Moment hierarchy for the spin-3/2 Heisenberg model on the ruby lattice with centred squares, J = (1, 0.4, 1)

Spins 3/2 sit on the infinite ruby lattice with centred squares. Its 2D cell has nine sites (A1 to A6, B1 to B3), and A4(0,1) is A4 shifted by (0,1) cells. Each cell's 24 bonds form three symmetry classes:
class 1, J₁ = 1: A1–A3, A1–A5, A2–A4, A2–A6, A3–A5, A4–A6 (making triangles)
class 2, J₂ = 0.4: A1–A2, A1–A4(0,1), A2–A3(−1,0), A3–A6(0,1), A4–A5(−1,0), A5–A6 (making hexagons)
class 3, J₃ = 1: A1–B1, A1–B2, A2–B1, A2–B3(−1,0), A3–B2, A3–B3, A4–B2(0,−1), A4–B3(−1,0), A5–B1, A5–B3, A6–B1, A6–B2(0,−1) (spokes, making a connected net)
H = Σ J Sᵢ·Sⱼ counts each bond once, with ħ = 1. Bound the ground-state energy per site, e.

Bounds and proved ranges are rounded outwards (lower ends down, upper ends up), and a tiny safety margin can shift even round values. Gaps and percentages come from the printed numbers.

Let c₁, c₂, c₃ be the means of ⟨S·S⟩ over each class. Then e = (2/3)c₁ + (4/15)c₂ + (4/3)c₃. Squares give a first bound. Their four-spin terms cancel by S×S = iS, and an unbonded pair is given its extreme S·S.
Let S be A1's spin, and L₁ the sum over A3, A5, L₂ the sum over A2, A4(0,1) and L₃ the sum over B1, B2. For U = −2.9 S − 1.4 L₁ − 0.1 L₂ − 0.5 L₃ + iS×(L₁ + 0.3 L₃) and V = 4.5 + S·(L₁ + 0.3 L₃),
  0 ≤ U†·U + V² = 51.7875 + 19.12 S·L₁ + 0.58 S·L₂ + 6.95 S·L₃ + 5.71 L₁² + 0.28 L₁·L₂ + 3.65 L₁·L₃ + 0.01 L₂² + 0.1 L₂·L₃ + 0.5875 L₃².
On average S·L₁ = 2c₁, S·L₂ = 2c₂, S·L₃ = 2c₃, L₁² = 7.5 + 2c₁, L₁·L₂ ≤ 9, L₁·L₃ ≤ 4.5 + 2c₃, L₂² ≤ 12, L₂·L₃ ≤ 4.5 + 2c₃ and L₃² ≤ 12, so 49.66 c₁ + 1.16 c₂ + 21.4 c₃ ≥ −121.1775.
Let S be B1's spin, and L₃ the sum over A1, A2, A5, A6. For U = −4S − 1.5 L₃ + iS×L₃ and V = 6 + S·L₃,
  0 ≤ U†·U + V² = 96 + 28S·L₃ + 6L₃².
On average S·L₃ = 4c₃ and L₃² ≤ 24 + 4c₁ + 4c₂, so 24c₁ + 24c₂ + 112c₃ ≥ −240.
Multiplying by 0.008452 and 0.01029 and adding gives e ≥ −3.4938 + R, with the remainder R = −0.00002 c₁ + 0.00991 c₂ − 0.00002 c₃ (rounded away from zero). Since c₁ ≤ 9/4, c₂ ≥ −15/4 and c₃ ≤ 9/4, R ≥ −0.03726. So e ≥ −3.5311.

Any state bounds e from above. These repeat a unit along the given cell vectors, perhaps with commuting or disjoint gates on top, so that interval arithmetic can evaluate them on the infinite lattice.
optimized unit | repeated by | e ≤
nine unentangled spins | (1,0) (0,1) | −2.55 + 10⁻⁶
nine spins with 24 commuting gates exp(−iθSᶻSᶻ), one a bond, in local axes | (1,0) (0,1) | −2.9064
two 8-site, one 6-site and one 5-site cluster | (1,1) (1,−2) | −2.8700
one 8-site, one 7-site and two 6-site clusters joined by nine 2-site gates | (1,0) (1,−3) | −2.9397

The matrix ⟨P†Q⟩ over any list of operators is positive semidefinite in every state. A ground state averaged over symmetries keeps its energy, so entries can be equated under translations and 12 point operations, and many vanish or coincide by spin symmetries and time reversal. Optimizing over the remaining entries, or moments, is a semidefinite program, whose dual certificate is verified in interval arithmetic. Lists are centred on A1 and B1, with 1 included, and reach is the sum of an operator's sites' distances from the centre, in bonds. For example, with A1, A3, A2 as sites 0 to 2, the matrix's real part, summed over components, includes
P \ Q | S₀ | S₁ | S₂ | iS₀×S₁ | iS₀×S₂
S₀ | 15/4 | c₁ | c₂ | −c₁ | −c₂
S₁ | c₁ | 15/4 | ⟨S₁·S₂⟩ | c₁ | 0
S₂ | c₂ | ⟨S₁·S₂⟩ | 15/4 | 0 | c₂
iS₀×S₁ | −c₁ | c₁ | 0 | 225/16 − c₁ − ⟨(S₀·S₁)²⟩ | (15/4)⟨S₁·S₂⟩ − Re⟨(S₀·S₁)(S₀·S₂)⟩
iS₀×S₂ | −c₂ | 0 | c₂ | (15/4)⟨S₁·S₂⟩ − Re⟨(S₀·S₁)(S₀·S₂)⟩ | 225/16 − c₂ − ⟨(S₀·S₂)²⟩

rung | operators added (how many at each centre) | moments | e ≥ | relative gap to −2.9397 | uncertified c₁, c₂, c₃ | seconds
1 | Sᵢ to reach 1 (7+5) | 9 | −4.2501 | 45% | −1.88, −1.88, −1.88 | <0.1
2 | Sᵢ to reach 3 (36+31) | 59 | −4.2501 | 45% | −1.88, −1.88, −1.88 | <0.1
3 | Sᵢ·Sⱼ on bonds to reach 4 (36+28) | 187 | −4.2501 | 45% | −1.88, −1.88, −1.88 | <0.1
4 | Sᵢ×Sⱼ on bonds to reach 4 (36+28) | 406 | −3.2516 | 11% | −1.35, −1.06, −1.55 | 0.2
5 | rank-2 SᵢSⱼ on bonds to reach 4 (36+28) | 406 | −3.2516 | 11% | −1.35, −1.06, −1.55 | 0.2
6 | products of spins two steps apart to reach 2 (63+36) | 1008 | −3.1813 | 8.2% | −1.30, −0.96, −1.54 | 0.7
7 | three-spin products to reach 2 (60+24) | 1378 | −3.1481 | 7.1% | −1.31, −1.01, −1.50 | 1
8 | Sᵢ to reach 4 (60+53); Sᵢ×Sⱼ on bonds to reach 5 (62+52); products of spins two steps apart to reach 3 (111+96); three-spin products to reach 3 (140+88) | 4350 | −3.1216 | 6.2% | −1.31, −1.01, −1.49 | 25
Rank 2 is the symmetric traceless part of the tensor product, and pairs two steps apart get all three products. Three-spin products live on connected triples, as Sᵢ(Sⱼ·Sₖ) and Sᵢ·(Sⱼ×Sₖ). The levels of a triangle require 3c₁ ≥ −5.25, but rungs 1, 2 and 3 have −5.64, −5.64 and −5.64. Rung 4 has −4.05.

Starting from rung 7's −3.1481, each group of operators is either dropped or extended by one shell, and the extensions' gains were used to choose rung 8:
operators | e ≥ if dropped | next reach (how many) | moments | e ≥ if extended
Sᵢ | −3.2184 | 4 (60+53) | 1902 | −3.1435
Sᵢ·Sⱼ on bonds | −3.1704 | 5 (62+52) | 1618 | −3.1469
Sᵢ×Sⱼ on bonds | −3.2110 | 5 (62+52) | 1858 | −3.1429
rank-2 SᵢSⱼ on bonds | −3.1481 | 5 (62+52) | 2098 | −3.1481
products of spins two steps apart | −3.1798 | 3 (111+96) | 1805 | −3.1414
three-spin products | −3.1813 | 3 (140+88) | 2828 | −3.1358
Dropping Sᵢ costs most, 0.0703 or 34% of that rung's gap. Of the extensions that were run, that of three-spin products gains most, 0.0123 or 5.9% of that rung's gap.

Rung 8 raises the −3.5311 worked out above to −3.1216, with a separate certificate that isn't printed. So −3.1216 ≤ e ≤ −2.9397, which is 0.3897 to 0.5716 below the unentangled state's −2.55. Diagonalizing 9 sites with periods (1,0) (0,1) gives an uncertified −3.1750, which the lower bound rules out for the infinite lattice. Minimizing and maximizing a mean under rung 7 and e ≤ −2.9397 bounds it too.
symmetry-averaged mean | rung 8, uncertified | best trial state | proved range
c₁ | −1.307 | −1.340 | −1.643 to −0.565
c₂ | −1.011 | −0.908 | −1.829 to 0.216
c₃ | −1.486 | −1.353 | −1.831 to −1.120
S·S on A1–B3 (2 steps) | 1.763 | not run | 0.082 to 2.243
S·S on A1–A6 (2 steps) | 1.952 | not run | ≥ 0.877
S·S on A1–B1(0,1) (3 steps) | −1.026 | not run | −2.200 to 0.420
S·S on A1–A6(1,0) (3 steps) | 1.424 | not run | not run
S·S on A1–B3(0,1) (4 steps) | 1.471 | not run | not run

At other values of J₃, rung 7 and a state with commuting gates, its repeating unit and angles chosen afresh for each row, give these bounds, beside the rung's uncertified means:
J₃ | e ≥ | e ≤ | relative gap | c₁ | c₂ | c₃ | S·S on A1–B3
0.25 | −1.8361 | −1.6475 | 11% | −1.55 | −1.90 | −0.89 | 1.50
0.5 | −2.2085 | −2.0437 | 8.1% | −1.49 | −1.37 | −1.28 | 1.93
0.75 | −2.6610 | −2.4696 | 7.8% | −1.41 | −1.15 | −1.42 | 1.91
1.25 | −3.6636 | −3.3504 | 9.3% | −1.18 | −0.86 | −1.59 | 1.53
1.5 | −4.2073 | −3.7812 | 11% | −1.01 | −0.69 | −1.67 | 1.25
2 | −5.3822 | −4.9119 | 9.6% | −0.51 | −0.24 | −1.87 | 0.59